Raising a 2-RDM bound without knowing the answer: 9 electrons in 8 orbitals of the radical S=C1O[CH]S1 with its S1–C2 bond stretched to 2.70 Å

The radical C₂HOS₂ (SMILES S=C1O[CH]S1, with its heavy atoms numbered from the left), with its S1–C2 bond stretched from 1.61 to 2.70 Å. It lies in the xy plane. Bond lengths in Å: C2–O 1.35; C2–S5 1.82. We keep 9 electrons in 8 localized ROHF/6-31G orbitals of the doublet, and freeze the other 44. Filled in the mean field: 1 = σ(C2–S5), 2 = sp(S5), 3 = sp(C2), 4 = pz(S1). Half filled: 5 = pz(C2) − pz(C4). Empty: 6 = p(S1), 7 = πz*(C2–O), 8 = σ*(C2–S5).

H = Σ h_pq E_pq + ½ Σ (pq|rs)(E_pq E_rs − δ_qr E_ps), where E_pq = a_p†a_q + b_p†b_q, and a and b annihilate up and down electrons. Our bounds are for this finite model, defined by these rounded integrals, with h_pq = h_qp, (pq|rs) = (qp|rs) = (rs|pq) and all others zero. Repulsion integrals under 10 were replaced by their mean field. All energies are in millihartree.
h11 = −3432, h22 = −2934, h33 = −3077, h44 = −1951, h55 = −2191, h66 = −2089, h77 = −2694, h88 = −2716, h12 = −186, h13 = −182, h16 = −40, h18 = −137, h23 = −6, h28 = 180, h36 = 208, h38 = −77, h45 = 3, h47 = −53, h57 = −271, h68 = 24
(11|11) = 579, (11|22) = 369, (11|33) = 386, (11|44) = 157, (11|55) = 291, (11|66) = 191, (11|77) = 412, (11|88) = 510, (22|22) = 580, (22|33) = 205, (22|44) = 118, (22|55) = 240, (22|66) = 131, (22|77) = 251, (22|88) = 366, (33|33) = 623, (33|44) = 232, (33|55) = 239, (33|66) = 297, (33|77) = 471, (33|88) = 408, (44|44) = 462, (44|55) = 121, (44|66) = 405, (44|77) = 174, (44|88) = 157, (55|55) = 500, (55|66) = 138, (55|77) = 303, (55|88) = 281, (66|66) = 452, (66|77) = 216, (66|88) = 194, (77|77) = 494, (77|88) = 422, (88|88) = 497
(12|12) = 27, (13|13) = 22, (17|17) = 19, (18|18) = 134, (27|27) = 12, (28|28) = 45, (35|35) = 11, (36|36) = 49, (37|37) = 65, (38|38) = 35, (46|46) = 25, (57|57) = 53, (78|78) = 24
(11|12) = 34, (11|13) = 39, (11|16) = 29, (11|18) = 34, (11|28) = −59, (11|36) = −61, (11|38) = 43, (11|47) = 17, (11|57) = 44, (22|16) = 21, (22|18) = −101, (22|28) = 24, (22|36) = −22, (22|38) = 27, (22|57) = −15, (22|68) = −14, (33|18) = 126, (33|28) = −40, (33|36) = −106, (33|38) = −25, (33|47) = 20, (33|57) = 97, (33|68) = 20, (44|16) = −23, (44|18) = 23, (44|28) = −11, (44|36) = 47, (44|38) = −11, (44|45) = −13, (44|47) = −21, (44|57) = 23, (55|16) = 15, (55|36) = −31, (55|45) = 10, (55|57) = −60, (66|13) = −11, (66|16) = −24, (66|18) = 38, (66|28) = −15, (66|36) = 40, (66|38) = −16, (66|47) = −13, (66|57) = 33, (77|13) = 20, (77|16) = 18, (77|18) = 105, (77|28) = −36, (77|36) = −84, (77|45) = 10, (77|47) = 22, (77|57) = 70, (77|68) = 13, (88|12) = 15, (88|13) = 27, (88|16) = 27, (88|18) = 56, (88|28) = −40, (88|36) = −70, (88|38) = 28, (88|47) = 18, (88|57) = 50
(12|18) = −15, (12|28) = −31, (13|18) = 15, (13|38) = 25, (15|78) = 10, (16|36) = −11, (17|37) = 19, (17|78) = 18, (18|28) = −12, (18|36) = −30, (18|57) = 45, (18|68) = 15, (28|57) = −11, (35|37) = 26, (36|47) = −10, (36|57) = −22, (37|67) = −18, (37|78) = 18, (38|68) = −10

We want a good lower bound on the energy E of the lowest doublet, and will compare with a trial state only at the end. The variational 2-RDM (two-electron reduced density matrix) lower bound, or bootstrap, is a semidefinite program. Its unknowns are the one- and two-body moments (expectation values), and it minimizes ⟨H⟩ under conditions that the true state meets. The moments that it finds, the minimizer, need not be those of any state. They can be taken real, and averaged over spin rotations and the changes of orbitals' signs that leave H unchanged. For an open shell, averaging over rotations makes the program smaller but the bound weaker. We start with the sum rules ⟨N⟩ = 9, ⟨E_pq N⟩ = 9⟨E_pq⟩ and ⟨S²⟩ = ¾, and with ⟨O†O⟩ ≥ 0 for every O that removes two electrons (the P condition), adds two (Q) or moves one (G). At each step we try further conditions, going on to larger ones, up to a limit, if none gains much. We shortlist them by their results, and from that list keep the cheapest that gains at least three quarters as much as the best.

For orbital 1, say, α1 = a1†a1, β1 = b1†b1, α1′ = 1 − α1, n1 = E11, m1 = 2 − n1, q1 = n1 − 1, S1 is its spin, and s1 and d1 project on single and double occupation. Numbers are computed in floating point unless they are called proved. Proved bounds are rounded outwards. Unproved energies and gains can be off by 1 in their last digit, as we round them so that they add up. Working uses the printed numbers, an expectation value given without working uses the unrounded moments, and a 0 may be a small number rounded.

Step 1. P, Q and G give −15290.652. We show a few of the moments, rounded, in units of 10⁻⁴.
moment | meaning | minimizer
n6 | electrons in p(S1) | 7999
n7 | electrons in πz*(C2–O) | 3079
m3 | holes in sp(C2) | 2783
m3n6 | holes in sp(C2) times electrons in p(S1) | 3586
n6n7 | electrons in p(S1) times electrons in πz*(C2–O) | 3076
m3n7 | holes in sp(C2) times electrons in πz*(C2–O) | 2738
S4·S5 | spin correlation of pz(S1) and orbital 5 | −3623
S4·S6 | spin correlation of pz(S1) and p(S1) | 1768
S3·S6 | spin correlation of sp(C2) and p(S1) | −1376
E63E75 | electrons from sp(C2) to p(S1) and from orbital 5 to πz*(C2–O) | 3043
E63 | an electron from sp(C2) to p(S1) | 3007
E75 | an electron from orbital 5 to πz*(C2–O) | 2431

Erdahl's T1 condition is ⟨O†O + OO†⟩ ≥ 0 for any sum O of products of three annihilators. The three-body terms cancel. T2 is like T1, but for products of a creator followed by two annihilators. The negative eigenvalues of the whole T1 matrix, over spin orbitals, add up to −16819 in those units, with most weight on products of the orbitals 456 (7%), 557 (6%), 367 (5%) and 357 (5%). Those of T2 add up to −56534, led by 4†57 (2%), 3†36 (2%), 4†46 (2%) and 6†37 (2%).

To find the numbered tests, we scan thousands of simple inequalities at the minimizer, and pick a few that it breaks, favouring short ones with a large estimated gain.

(1) X = α5 + β5 + α7 − 1 takes integer values, so X(X − 1) ≥ 0.
⟨½X(X − 1)⟩ = ⟨1 − α5 − β5 − α7 + α5β5 + α5α7 + β5α7⟩ = 10000 − 5638 − 5638 − 1539 + 1350 + 115 + 1029 = −321, which is impossible.

(2) X = q5 + n7, the electrons in orbital 5 and πz*(C2–O) less 1, takes integer values, so X² ≥ X.
⟨X⟩ = ⟨q5 + n7⟩ = 1276 + 3079 = 4355
⟨X²⟩ = ⟨1 + n7 − s5 + 2 d7 + 2 q5n7⟩ = 10000 + 3079 − 8576 + 2(316) + 2(−791) = 3553
⟨½X(X − 1)⟩ = ½(3553) − ½(4355) = −401, which is impossible.

Braces limit O to some orbitals. Three sets in braces give the orbitals for each of O's three factors. Doublet or quartet limits O to that spin. We can ask that a few orbitals have a positive reduced density matrix, with only the electron numbers and spins that the other orbitals can complete. Its higher moments are new unknowns, shared with any other condition on those orbitals.
A condition's cost is its number of Lagrange multipliers: one for an equation or inequality, and r(r + 1)/2 for each spin block with r rows, which makes 6304 for P, Q and G. Its least eigenvalue is that of its matrix at the current minimizer, in the moments' units, with a row for each distinct product of operators. Its gain is the rise in the bound when we add it and solve again. A density matrix has a row for each allowed state. Higher moments are chosen to make the least eigenvalue as large as possible, even where kept conditions share them.
To search for good orbitals for a type of condition, we estimate the gains of many choices, solve with up to three of the most promising, and list the best. Other candidates may just take the orbitals of a numbered test. In all we solve with 12 conditions, and list 8.
condition | cost | least eigenvalue | gain
density matrix of {5,7} | 15 | −89 | 1.686
(2) for every choice of orbitals | 28 | – | 0.763
(1) for every choice of orbitals | 56 | – | 1.563
T2 on {4,5,7}†{7}{4,5} | 99 | −467 | 0.424
T1 on {3,4,5,7} | 220 | −570 | 5.441
quartet T2 on {1,3,6,8} | 300 | −165 | 3.123
quartet T2 on {1,2,3,8}†{1,6,8}{3,6,8} | 300 | −140 | 2.663
T1 on {3,6,7}{3,4,5,6}{4,5,6,7} | 796 | −659 | 9.173
We keep T1 on {3,6,7}{3,4,5,6}{4,5,6,7}, and the bound rises to −15281.479.

Step 2. The unit is now 10⁻³. From here on we mostly pick moments that have changed a lot, or that a test below depends on.
moment | meaning | last minimizer | minimizer
m3 | holes in sp(C2) | 278 | 218
S3·S4 | spin correlation of sp(C2) and pz(S1) | −46 | −69
S4·S5 | spin correlation of pz(S1) and orbital 5 | −362 | −285
S5·S6 | spin correlation of orbital 5 and p(S1) | −13 | −120
E73² | a pair from sp(C2) to πz*(C2–O) | −165 | −186

The negative eigenvalues of T1 add up to −873, led by 178 (8%), 367 (7%), 168 (6%) and 378 (4%). Those of T2 add up to −3010, led by 3†36 (3%), 8†68 (3%), 7†57 (3%) and 3†34 (2%).

(3) W = 2 S3·S6 + S3·S4 vanishes unless sp(C2) has an unpaired electron. If only orbital 6 has one too, W ≥ −3/2, and if only 4 has, W ≥ −¾. If both have, W is ¾ in the quartet and −¾ ± ½√3 in the doublets. So, rounding down, W ≥ −(13/8) s3.
⟨(13/8) s3 + 2 S3·S6 + S3·S4⟩ = (13/8)(150) + 2(−119) + (−69) ≈ −63, which is impossible.

(4) While sp(C2) holds one electron, the other orbitals have spin 0 or 1, to make ½ in all. Then S3·S = ½(S² + S3² − (S − S3)²) is ¾ or −¼. So S3·S ≥ −¼ s3.
⟨S3·S⟩ = ⟨¾ s3 + S1·S3 + S2·S3 + S3·S4 + S3·S5 + S3·S6 + S3·S7 + S3·S8⟩ = ¾(150) + (−3) + (−1) + (−69) + (−33) + (−119) + 26 + (−1) = −87.5
⟨¼ s3 + S3·S⟩ = ¼(150) + (−87.5) = −50, which is impossible.

The Brillouin conditions are ⟨[H, E_pq]⟩ = 0, which holds in any eigenstate. The stability condition is ⟨[O†, [H, O]]⟩ ≥ 0 for every combination O of the E_pq, which keeps N and S and so can't lower the energy.
We solve with 15 conditions, and list 10.
condition | cost | least eigenvalue | gain
(4) alone | 1 | – | 0.318
(4) for every choice of orbitals | 8 | – | 0.485
Brillouin conditions | 28 | – | 0.040
density matrix of {3,4,6} | 105 | −1.6 | 2.007
quartet T2 on {1,3,6,8} | 300 | −15 | 3.657
quartet T2 on {1,2,3,6,8}†{1,6,8}{3,6,8} | 465 | −15 | 3.779
T1 on {1,3,6,7}{1,3,6,7}{1,6,7,8} | 721 | −12 | 2.935
density matrix of {1,3,6,8} | 944 | −0.33 | 5.095
T2 on {1,3,6,7,8}†{3}{4,5,6,7} | 1030 | −18 | 0.998
stability condition | 2080 | – | 0.000
We keep the density matrix of {1,3,6,8}, and the bound rises to −15276.384.

Step 3.
moment | meaning | last minimizer | minimizer
S3·S6 | spin correlation of sp(C2) and p(S1) | −119 | −126
S4·S5 | spin correlation of pz(S1) and orbital 5 | −285 | −235
S4·S7 | spin correlation of pz(S1) and πz*(C2–O) | −86 | −113
E75 | an electron from orbital 5 to πz*(C2–O) | 189 | 210
E73E67 | electrons from sp(C2) to πz*(C2–O) and from πz*(C2–O) to p(S1) | 5 | 16

The negative eigenvalues of T1 add up to −669, led by 178 (7%), 367 (6%), 157 (5%) and 357 (4%). Those of T2 add up to −2491, led by 7†57 (4%), 7†47 (3%), 3†36 (3%) and 3†34 (3%).

(5) This tests the amplitude for moving an electron from sp(C2) to p(S1) with the T2 operators u = b3†a3a6, v = b7†a6a7, w = b7†a3a7 and x = b6†a3a6, writing (u,v) for ⟨u†v + vu†⟩.
(u,u) = ⟨α3β3′α6 + α3′β3α6′⟩ = ⟨α3′ − α3′β3′ − α3′α6 + β3′α6⟩ = 117 − 26 − 114 + 30 = 7
(v,v) = ⟨α6α7β7′ + α6′α7′β7⟩ = ⟨β7 + α6α7 − α6β7 − α7β7⟩ = 121 + 35 − 70 − 19 = 67
(w,w) = ⟨α3α7β7′ + α3′α7′β7⟩ = ⟨α7 − α3′α7 + α3′β7 − α7β7⟩ = 121 − 38 + 57 − 19 = 121
(x,x) = ⟨α3α6β6′ + α3′α6′β6⟩ = ⟨α6 − α3′α6 + α3′β6 − α6β6⟩ = 421 − 114 + 30 − 37 = 300
(u,v) = ⟨a3†b7†b3a7⟩ = −20
(u,w) = ⟨−a6†b7†b3a7⟩ = −20
(u,x) = ⟨b6†b3α3′ − b6†b3α6⟩ = −24 − 6 = −30
(v,w) = ⟨a6†a3α7 − a6†a3β7⟩ = 12 − 32 = −20
(v,x) = ⟨a7†b6†b7a3⟩ = 20
(w,x) = ⟨−a6†b7†b6a7⟩ = −35
For O = 10u + 3v + 2w + x, (O,O) = 100(7) + 9(67) + 4(121) + 300 + 60(−20) + 40(−20) + 20(−30) + 12(−20) + 6(20) + 4(−35) = −773, which is impossible.

(6) The spin of πz*(C2–O) can't pair fully with pz(S1) and orbital 5 at once. They have spin j ≤ 1, and its product with a spin ½ is at least −(j + 1)/2. So S7·(S4 + S5) ≥ −s7.
⟨s7 + S4·S7 + S5·S7⟩ = 204 + (−113) + (−135) = −44, which is impossible.

We solve with 28 conditions, and list 12. From a long list like this one we also drop some at random, but never the best of all.
condition | cost | least eigenvalue | gain
(6) alone | 1 | – | 0.225
(5) with any coefficients | 10 | −7.0 | 0.481
density matrix of {3,6,7} | 105 | −0.58 | 1.306
(6) for every choice of orbitals | 168 | – | 0.334
density matrix of {3,5,6,7} | 944 | −0.29 | 2.747
T2 on {3,4,6,7}†{3,7}{1,3,6} | 1200 | −8.9 | 0.712
T1 on {1,2,3,5,7,8} | 2695 | −14 | 2.595
quartet T2 on {1,3,5,6,7}†{1,4,5,6,7}{3,4,5,6,7} | 2850 | −23 | 1.890
quartet T2 on {1,3,4,5,6,7} | 4095 | −25 | 2.529
T1 on {1,2,3,4,5,7,8} | 6958 | −26 | 3.868
T2 on {3,4,5,6,7}†{3,4,5}{1,5,6,7} | 8210 | −22 | 2.022
T1 on {1,3,5}{1,2,4,5,6,7}{1,2,3,5,6,7,8} | 8462 | −18 | 4.422
We keep T1 on {1,2,3,4,5,7,8}, and the bound rises to −15272.516.

Step 4. The unit is now 10⁻⁴.
moment | meaning | last minimizer | minimizer
m3 | holes in sp(C2) | 2331 | 2132
n7 | electrons in πz*(C2–O) | 2422 | 2135
S1·S4 | spin correlation of σ(C2–S5) and pz(S1) | −166 | −62
S5·S6 | spin correlation of orbital 5 and p(S1) | −1100 | −1480
E81E57 | electrons from σ(C2–S5) to σ*(C2–S5) and from πz*(C2–O) to orbital 5 | 478 | 406

The negative eigenvalues of T1 add up to −3688, led by 367 (10%), 466 (6%), 168 (4%) and 178 (4%). Those of T2 add up to −15024, led by 7†57 (5%), 7†47 (4%), 3†36 (4%) and 3†34 (3%).

(7) This tests the amplitude for moving an electron from sp(C2) to p(S1) with the T2 operators u = b3†a3a6, v = b7†a6a7 and w = b7†a3a7.
(u,u) = ⟨α3β3′α6 + α3′β3α6′⟩ = ⟨α3′ − α3′β3′ − α3′α6 + β3′α6⟩ = 1066 − 232 − 1040 + 271 = 65
(v,v) = ⟨α6α7β7′ + α6′α7′β7⟩ = ⟨β7 + α6α7 − α6β7 − α7β7⟩ = 1068 + 317 − 616 − 169 = 600
(w,w) = ⟨α3α7β7′ + α3′α7′β7⟩ = ⟨α7 − α3′α7 + α3′β7 − α7β7⟩ = 1068 − 341 + 526 − 169 = 1084
(u,v) = ⟨a3†b7†b3a7⟩ = −186
(u,w) = ⟨−a6†b7†b3a7⟩ = −161
(v,w) = ⟨a6†a3α7 − a6†a3β7⟩ = 129 − 290 = −161
For O = 6u + 2v + w, (O,O) = 36(65) + 4(600) + 1084 + 24(−186) + 12(−161) + 4(−161) = −1216, which is impossible.

(8) Let T = S3 + S7, the spin of sp(C2) and πz*(C2–O), and R = S − T. They must couple to spin ½, so T·S = ½(S² + T² − R²) is 0 if T² = 0, and otherwise has these ranges: T² = ¾, −¼ to ¾; T² = 2, −½ to 1. So T² + 3 T·S ≥ 0.
⟨T²⟩ = ⟨¾ s3 + ¾ s7 + 2 S3·S7⟩ = ¾(1668) + ¾(1798) + 2(278) = 3155.5
⟨T·R⟩ = ⟨S1·S3 + S2·S3 + S3·S4 + S3·S5 + S3·S6 + S3·S8 + S1·S7 + S2·S7 + S4·S7 + S5·S7 + S6·S7 + S7·S8⟩ = −37 + (−4) + (−779) + (−386) + (−1153) + (−2) + 27 + 0 + (−994) + (−1185) + (−450) + (−14) = −4977
With T·S = T² + T·R, ⟨T² + 3 T·S⟩ = ⟨4 T² + 3 T·R⟩ = 4(3155.5) + 3(−4977) = −2309, which is impossible.

We solve with 9 conditions, and list 8.
condition | cost | least eigenvalue | gain
(7) alone | 1 | – | 0.110
(8) for every choice of orbitals | 28 | – | 0.444
density matrix of {3,6,7} | 105 | −5.4 | 1.098
density matrix of {3,4,6,7} | 944 | −3.4 | 2.912
stability condition | 2080 | – | 0.000
T1 on {3,4,7}{4,5,6,7,8}{1,2,3,4,5,6} | 7051 | −210 | 1.750
T1 on {1,3,5}{1,2,4,5,6,7}{1,2,3,5,6,7,8} | 8462 | −121 | 1.225
quartet T2 on {1,3,4,5,6,7,8} | 10878 | −214 | 2.406
We keep the density matrix of {3,4,6,7}, and the bound rises to −15269.604.

Step 5.
moment | meaning | last minimizer | minimizer
d7 | πz*(C2–O) doubly occupied | 169 | 177
n7 | electrons in πz*(C2–O) | 2135 | 1500
S4·S5 | spin correlation of pz(S1) and orbital 5 | −2572 | −3919
S5·S6 | spin correlation of orbital 5 and p(S1) | −1480 | −2442
E73² | a pair from sp(C2) to πz*(C2–O) | −1508 | −1681

The negative eigenvalues of T1 add up to −2791, led by 466 (8%), 367 (6%), 456 (4%) and 158 (4%). Those of T2 add up to −10784, led by 7†47 (7%), 7†57 (6%), 4†46 (3%) and 7†67 (2%).

(9) The spin of πz*(C2–O) can't pair fully with pz(S1), orbital 5 and p(S1) at once. They have spin j ≤ 3/2. So S7·(S4 + S5 + S6) ≥ −(5/4) s7.
⟨(5/4) s7 + S4·S7 + S5·S7 + S6·S7⟩ = (5/4)(1145) + (−737) + (−755) + (−249) ≈ −310, which is impossible.

We solve with 8 conditions, and list 6.
condition | cost | least eigenvalue | gain
(9) alone | 1 | – | 0.194
Brillouin conditions | 28 | – | 0.130
density matrix of {4,5,6,7} | 944 | −4.5 | 2.129
quartet T2 on {1,3,4,5,6,7} | 4095 | −205 | 0.791
T1 on {1,3,4,5,6,7,8} | 6958 | −293 | 1.416
quartet T2 on {1,3,4,5,6,7}†{1,4,5,6,7,8}{3,4,5,6,7,8} | 8001 | −211 | 0.973
We keep the density matrix of {4,5,6,7}, and the bound rises to −15267.475.

We stop here, as the conditions' gains have become small next to their total so far.

How much is still missing? The bound has risen by 23.177, while the sum of T2's negative eigenvalues, in units of 10⁻³, has gone from −5653 to −739. But that sum can't see what T2 itself misses, so a small one doesn't mean a small gap. To know, we need an upper bound.
A configuration lists the number of electrons in each orbital. The upper bound comes from a trial state, here the lowest doublet eigenvector, at −15259.257. Its main configurations, with their weights rounded down, are 22211100 94.9%, 02211102 0.95%, 22211001 0.89%, 22011120 0.88%, 12210111 0.28%, 22012110 0.22%. So the gap was 31.395 and is now 8.218, with 74% of it closed.

T2′ extends T2 by letting each of its two squares add its own single annihilators, on any of the same orbitals, to O.
These five additions cost 10586. Leaving out each addition in turn would lose 0.468, 3.793, 2.384, 2.986 and 2.129. For comparison, P, Q and G would leave 11.695 with all of T1 at a cost of 15792, or 3.501 with all of T2′ at a cost of 164856.

For the member of the multiplet with Sz = S, which S₊ annihilates, instead of the average over rotations, P, Q and G alone would cost 18200 and leave an energy gap of 24.517.

For the conditions that we kept, the Lagrange multipliers write H as a constant plus terms with nonnegative expectation values (a sum-of-squares certificate, too long to print). Rounding them and the trial state, checking in exact arithmetic and rounding the result outwards proves −15267.476 ≤ E ≤ −15259.257.
Evaluating the certificate in the trial state shows where the remaining gap is, rounded so as to add up: 0.434 in P, 0.514 in Q, 3.450 in G, 0.465 in T1 on {3,6,7}{3,4,5,6}{4,5,6,7}, 0.715 in the density matrix of {1,3,6,8}, 1.378 in T1 on {1,2,3,4,5,7,8}, 0.785 in the density matrix of {3,4,6,7} and 0.477 in the density matrix of {4,5,6,7}.